Is there a gap in a qutrit chain with the moves 01 ↔ 02 and 21 ↔ 22?

Each site of an infinite chain has the states |0⟩, |1⟩, |2⟩, and H = Σhᵢ, where hᵢ acts on 2 consecutive sites as P₁ + P₂ + P₃, with orthogonal projectors on
P₁: |01⟩ − 2|02⟩
P₂: |21⟩ − 3|22⟩
P₃: |11⟩
Bound Δ, the infimum of the positive spectrum over all finite defects and domain walls between zero-energy states.

All bounds are rounded outwards (lower ones down, upper ones up). The percentage width comes from the printed bounds, as does the percentage after “at least”, which is rounded down.

The moves conserve the count N(1) + N(2). Up to period 3, the repeating pattern on which no term acts is 0.

Upper bounds. H maps a finite defect in such patterns only to other shapes and positions of it, and any positive level among these is at least Δ. A search of hundreds of defects for low levels gave these examples:
- …000 1 000… and …000 2 000… form a closed class, which stays in place. On it 5H = [[1,−2], [−2,4]]. Here there is 1 zero mode, and the next level is 1.
- …000 11 000…, …000 21 000…, …000 22 000… and …000 12 000… form a closed class, which stays in place. On it 10H = [[12,−4,0,0], [−4,9,−3,0], [0,−3,17,−4], [0,0,−4,2]]. Here the lowest level is at most 0.0913877, a root of 125x⁴ − 500x³ + 625x² − 250x + 18.

On 3 sites, h₁+h₂ splits the strings on which it acts into connected classes:
001 002 (and 5 more with this spectrum): [[1,−2], [−2,4]]/5, eigenvalues 0, 1
011 012 021 022: [[12,0,−4,0], [0,2,0,−4], [−4,0,9,−3], [0,−4,−3,17]]/10, characteristic polynomial 125x⁴ − 500x³ + 625x² − 250x + 18, eigenvalues 0.0914, 0.582, 1.42, 1.91
110 (and 1 more with this spectrum): 1
111: 2
211 212 221 222: [[11,0,−3,0], [0,1,0,−3], [−3,0,10,−3], [0,−3,−3,18]]/10, characteristic polynomial 1000x⁴ − 4000x³ + 5000x² − 2000x + 81, eigenvalues 0.0455, 0.702, 1.30, 1.95

Lower bounds. Let εₘ be the least nonzero level of m consecutive terms with open ends. Terms more than 1 apart commute, so their products are ≥ 0, and ‖h‖ ≤ 1. Squaring the block and adding its translates, as Knabe did, then gives Δ ≥ (mεₘ − 1)/(m − 1), which no length below makes positive. More flexibly, a semidefinite program makes Σᵢⱼhᵢhⱼ/(m − |i − j|) − γΣhᵢ/m + Y⊗1 − 1⊗Y ≥ 0 on the block, where Y acts on the excited states of m − 1 terms, within each class of strings that they connect. Over all translates Y cancels and only distant products are missing, so H² ≥ γH and Δ ≥ γ.
m | largest matrix | εₘ ≥ | in the class of | unknowns in Y | γ | seconds
2 | 4 | 0.0454 | 211 | 3 | fails (≈ −0.90) | 0.01
3 | 8 | 0.0454 | 1211 | 29 | 0.0677 | 0.07
4 | 16 | 0.0454 | 12110 | 165 | 0.0913876 | 0.2
5 | 32 | 0.0454 | 121100 | – | not run | 0.06
6 | 64 | 0.0454 | 1211000 | – | not run | 0.1
7 | 128 | 0.0454 | 12110000 | – | not run | 0.5
8 | 256 | 0.0454 | 121100000 | – | not run | 0.9

What mattered at m = 4. Each version of that inequality is limited by a worst block state (uncertified), whose products at distance 0, 1, … add up to about the best γ, in units of its energy. With Y = 0 it has 33, 50, 17, ≈0% of its energy on successive terms (averaged over degenerate states), whereas Y forces equal shares.
version | % of its energy in the leading parts of h | products by distance | γ
Y = 0 | P₂: 99, P₃: 1 | 1.000, −1.273, ≈0, ≈0 | none
no products beyond distance 1 | P₂: 95, P₃: 5 | 1.0000, −0.9823 | 0.0177
full | P₁: 50, P₂: 48, P₃: 2 | 1.0000, −0.9086, ≈0, ≈0 | 0.0913876

So 0.0913876 ≤ Δ ≤ 0.0913877, a width of under 0.001% of the upper bound. The level ε₈ ≤ 0.0455, with 31, 50, 19, ≈0, ≈0, ≈0, ≈0, ≈0% of its energy on successive terms (averaged over its degenerate states), lies at least 50% below Δ: the ends put it inside the bulk gap.